Sturmian bounds for Li₄H₄¹⁵⁺ as a square with spokes

Nuclei 1–4 (charge 3) are at height z = 0, 0.42 from the z axis, at azimuths 0°, 90°, 180° and 270°; nuclei 5–8 (charge 1) are at height z = 0, 1.14 from the z axis, at azimuths 0°, 90°, 180° and 270°. They are held fixed. An electron in ℝ³, at distances r₁, …, r₈ from them, has H = −½Δ − 3/r₁ − 3/r₂ − 3/r₃ − 3/r₄ − 1/r₅ − 1/r₆ − 1/r₇ − 1/r₈ in atomic units. We enclose its ground energy E.

Bounds are rounded outwards (lower ones down, upper ones up), and the ratios Mv/v up for E's lower bound and down for its upper one. Gaps and percentages of −E come from the printed bounds.

The point group D₄h makes the sites within {1–4} and {5–8} equivalent. The table gives the distances Rᵢⱼ, the potential of the other charges Zⱼ, and ⟨H⟩ (rounded up) in each nucleus's own 1s orbital. Distances, overlaps and matrices are shown rounded, but used unrounded.
site | to 1 | to 2 | to 3 | to 4 | to 5 | to 6 | to 7 | to 8 | Σ Zⱼ/Rᵢⱼ | 1s energy
1 | 0 | 0.594 | 0.84 | 0.594 | 0.72 | 1.21 | 1.56 | 1.21 | 17.3 | −20.9
5 | 0.72 | 1.21 | 1.56 | 1.21 | 0 | 1.61 | 2.28 | 1.61 | 12.7 | −10.1
Site 1 gives E ≤ −20.9, and merging all 16 units of charge gives E ≥ −128.

In the inner product of −½Δ + k²/2, k/rᵢ = Σₙ Pᵢₙ/n, where Pᵢₙ projects on the n² Sturmians of shell n about site i (hydrogen orbitals, all with exponent k). So H ≥ −k²/2 exactly when K = Σ ZᵢPᵢₙ/n is at most k (Birman–Schwinger). Past shell N, replacing 1/n by 1/(N+1) raises K and gives a lower bound on E, while replacing it by 0 gives an upper bound. As Σₙ Pᵢₙ = 1, either leaves a finite matrix.

For N = 1, K ≤ 8 + ½Σ ZᵢPᵢ₁, and that sum's nonzero eigenvalues are those of Mᵢⱼ = S(Rᵢⱼ)Zⱼ, with the overlap S(R) = (1+kR)e^(−kR). For a positive v, the top one lies between the least and greatest (Mv)ᵢ/vᵢ (Collatz–Wielandt). At k = 9.7, S(0.594) = 0.021, S(0.72) = 0.0074, S(0.84) = 0.0026 and the rest are under 0.0005. Here are M, with its columns summed over equivalent sites, and a v:
M | 1–4 | 5–8 | v | Mv/v
1 | 3.136 | 0.008 | 1 | 3.144
5 | 0.023 | 1.000 | 1 | 1.023
So K ≤ 8 + 3.144/2 ≤ 9.7, and E ≥ −47.045.
For the upper bound, K ≥ Σ ZᵢPᵢ₁. At k = 4.6, S(0.594) = 0.243, S(0.72) = 0.157, S(0.84) = 0.102, S(1.21) = 0.025, S(1.56) = 0.0063, S(1.61) = 0.0051 and the rest are under 0.0005. With v = 1 on {1–4} alone the least ratio is 4.763. So K reaches 4.763 ≥ 4.6, and E ≤ −10.58.

For N = 2, K ≤ 16/3 + Σ Zᵢ(2Pᵢ₁/3 + Pᵢ₂/6). The ground state is positive, hence symmetric, which leaves 6 functions: the 1s, the 2s and the 2p that points away from the centroid, each summed over equivalent sites and divided by the root of their number. With w = kR, overlaps along a bond are e^(−w) times −2w²/3 (1s, 2s), 1+w−2w²/3+w³/3 (2s, 2s), 2w(1+w)/3 (1s, facing 2p), w(1+w−w²)/3 (2s, facing 2p), 1+w−w³/3 (parallel 2pσ) and 1+w+w²/3 (2pπ). At k = 7.8, let G be the Gram matrix, and d be 7.8 − 16/3 divided by 2Zᵢ/3 or Zᵢ/6. Then G ≤ diag(d) proves K ≤ k.
G | 1s on 1–4 | 2s on 1–4 | 2p on 1–4 | 1s on 5–8 | 2s on 5–8 | 2p on 5–8 | d
1s on 1–4 | 1.120 | −0.319 | −0.286 | 0.026 | −0.086 | −0.100 | 37/30
2s on 1–4 | −0.319 | 1.580 | 0.447 | −0.086 | 0.201 | 0.209 | 74/15
2p on 1–4 | −0.286 | 0.447 | 1.515 | 0.086 | −0.154 | −0.172 | 74/15
1s on 5–8 | 0.026 | −0.086 | 0.086 | 1.000 | −0.001 | −0.001 | 3.7
2s on 5–8 | −0.086 | 0.201 | −0.154 | −0.001 | 1.004 | 0.003 | 14.8
2p on 5–8 | −0.100 | 0.209 | −0.172 | −0.001 | 0.003 | 1.003 | 14.8
diag(d) − G has the positive pivots 0.113, 2.45, 2.05, 2.68, 13.6 and 13.6, so E ≥ −30.42.

More shells, with k tuned, give these bounds in interval arithmetic. Only functions invariant under D₄h are needed, as the ground state is positive.
N | functions | tail 16/(N+1) | lower | upper | gap/(−E) | time
1 | 2 | 8 | −45.9 | −11.0 | 142% | 10 ms
2 | 6 | 16/3 | −29.9 | −16.6 | 54% | 8 ms
3 | 14 | 4 | −26.2 | −20.5 | 23% | 10 ms
4 | 26 | 16/5 | −25.2 | −22.3 | 12% | 10 ms
6 | 68 | 16/7 | −24.67 | −24.08 | 2.4% | 20 ms
8 | 140 | 16/9 | −24.58 | −24.39 | 0.78% | 30 ms
12 | 406 | 16/13 | −24.536 | −24.481 | 0.22% | 0.2 s
16 | 888 | 16/17 | −24.526 | −24.501 | 0.10% | 0.8 s
20 | 1650 | 16/21 | −24.522 | −24.508 | 0.057% | 5.0 s
From N = 12 to 20 the gap falls like N^−2.7. The upper bound passes site 1's −20.9 by N = 4. An uncertified Ritz calculation in 416 Gaussians gives −24.516.

A cut only misprices the weight beyond it. Here, uncertified, are the N = 20 trial state's weights ⟨Pᵢₙ⟩ in percent, the Gaussians' ⟨1/rᵢ⟩ = −∂E/∂Zᵢ, and the same derivative of the N = 2 lower bound.
site | n=1 | 2 | 3 | 4 | 5 | 6 | 7 | n>7 | ⟨1/rᵢ⟩ | at N=2
1 | 22.4 | 31.4 | 29.3 | 11.8 | 2.1 | 1.0 | 0.5 | 1.5 | 2.27 | 3.35
5 | 0.1 | 1.2 | 7.5 | 21.3 | 30.1 | 22.0 | 8.8 | 9.0 | 0.893 | 2.10
So ⟨−½Δ⟩ ≈ −24.52 + 12×2.27 + 4×0.893 ≈ 6.3. Cutting only some sites from 16 shells to 2 drops the lower bound from −24.53 to −27.13 for {5–8} (11% of −E) and −26.13 for {1–4} (6.5%).

Taking one nucleus away, with the others fixed, releases its repulsion less the rise in E:
removed | N | new E | repulsion lost | net energy released
1 | 11 | [−19.149, −19.079] | [52.047, 52.048] | [46.604, 46.689]
5 | 11 | [−23.656, −23.595] | [12.707, 12.708] | [11.780, 11.856]
Losing nucleus 1 provably releases most among these.